Driven Jaynes–Cummings model: bounds on ⟨a†a⟩

A doublet (σz = ±1, σ₊ = σ₋† = |↑⟩⟨↓|) couples to an untruncated oscillator a. In units of a's quantum,
H = a†a + 0.1σz + (aσ₊ + a†σ₋) + (σ₊ + σ₋).
Enclose ⟨a†a⟩ in the lowest of the states that H connects to |0,↓⟩ (no quanta).

Bounds are rounded outwards (lower ones down, upper ones up), and pivots are rounded down. Widths come from the printed numbers.

aσ₊ annihilates |0,↓⟩, and σ₊ and a†σ₋ alternately generate |0,↓⟩, |0,↑⟩, |1,↓⟩, |1,↑⟩, |2,↓⟩, …. In this chain d(n) = ⟨n|H|n⟩ and β(n) = ⟨n−1|H|n⟩², counting sites from 0.
|j,↓⟩: d(2j) = j − 0.1, β(2j) = j.
|j,↑⟩: d(2j+1) = j + 0.1, β(2j+1) = 1.
Thus d = −0.1, 0.1, 0.9, 1.1, 1.9, 2.1, 2.9, 3.1, … and β = 0, 1, 1, 1, 2, 1, 3, 1, ….

The lowest state is a trial state for H + εa†a, whose lowest level therefore obeys E(ε) ≤ E(0) + ε⟨a†a⟩. So E(0) is needed from above, and E(±ε) from below. The state ψ = (82, −100, 61, −35, 17, −6, 3) has Σψ² = 22004 and Σdψ² = −672.4 + 1000 + 3348.9 + 1347.5 + 549.1 + 75.6 + 26.1 = 5674.8, and the links subtract 2(8200√1 + 6100√1 + 2135√1 + 595√2 + 102√1 + 18√3) ≥ 34819.2, so ⟨H⟩ ≤ (5674.8 − 34819.2)/22004 ≤ −1.3245. Its own value of a†a, (3721 + 1225 + 578 + 72 + 27)/22004 ≈ 0.256, is no bound.

For ε = 0.05, d(2j) = 1.05j − 0.1 and d(2j+1) = 1.05j + 0.1. For any weight q > 0, a link can lower the energy by at most qψ(n)² + (β/q)ψ(n−1)², by a completed square. So H ≥ diag R, with R(n) = d(n) − q(n) − β(n+1)/q(n+1) and q(0) = 0. The weights q(2j) = 0.8j and q(2j+1) = 2 give
R(2j) = 1.05j − 0.1 − 0.8j − 0.5 = 0.25j − 0.6,
R(2j+1) = 1.05j + 0.1 − 2 − 1.25 = 1.05j − 3.15.
Beyond site 6, R(n) ≥ R(7) = 0 ≥ x = −1.3126, so there the pivots of H − x, eliminated inwards by p(n) = d(n) − x − β(n+1)/p(n+1), are at least q(n). From q(7) = 2, rounding down:
p(6): 4.3626 − 1/2 → 3.8626
p(5): 3.5126 − 3/3.8626 → 2.7359
p(4): 3.3126 − 1/2.7359 → 2.947
p(3): 2.4626 − 2/2.947 → 1.7839
p(2): 2.2626 − 1/1.7839 → 1.702
p(1): 1.4126 − 1/1.702 → 0.825
p(0): 1.2126 − 1/0.825 → 0.0004
All are positive, so E(0.05) ≥ −1.3126.

For ε = −0.05, d(2j) = 0.95j − 0.1 and d(2j+1) = 0.95j + 0.1. The same q gives R(2j) = 0.15j − 0.6 and R(2j+1) = 0.95j − 3.15. Beyond site 6, R(n) ≥ R(7) = −0.3 ≥ x = −1.3384, and from q(7) = 2:
p(6): 4.0884 − 1/2 → 3.5884
p(5): 3.3384 − 3/3.5884 → 2.5023
p(4): 3.1384 − 1/2.5023 → 2.7387
p(3): 2.3884 − 2/2.7387 → 1.6581
p(2): 2.1884 − 1/1.6581 → 1.5853
p(1): 1.4384 − 1/1.5853 → 0.8076
p(0): 1.2384 − 1/0.8076 → 0.0001
So E(−0.05) ≥ −1.3384.

Hence ⟨a†a⟩ ≥ (−1.3126 + 1.3245)/0.05 = 0.238 and ⟨a†a⟩ ≤ (−1.3245 + 1.3384)/0.05 = 0.278. With more digits in the energies, and ⟨a†a⟩ ≈ 0.258 as the scale:
last site kept | ε | lower | upper | width/⟨a†a⟩
3 | ±0.1 | −0.46 | 1.11 | 6.1
3 | ±0.01 | −7.3 | 8.0 | 59
3 | ±0.001 | −76 | 77 | 593
6 | ±0.1 | 0.235 | 0.287 | 0.20
6 | ±0.01 | 0.237 | 0.280 | 0.17
6 | ±0.001 | 0.07 | 0.45 | 1.5
12 | ±0.1 | 0.236 | 0.284 | 0.19
12 | ±0.01 | 0.2558 | 0.2606 | 0.019
12 | ±0.001 | 0.25794 | 0.25842 | 0.0019

The curvature −E″(0) ≈ 0.47 adds about 0.47|ε| to the width at small ε, while errors in the energies are divided by |ε|. From the row with last site 12 and ε = ±0.001, 0.25794 ≤ ⟨a†a⟩ ≤ 0.25842.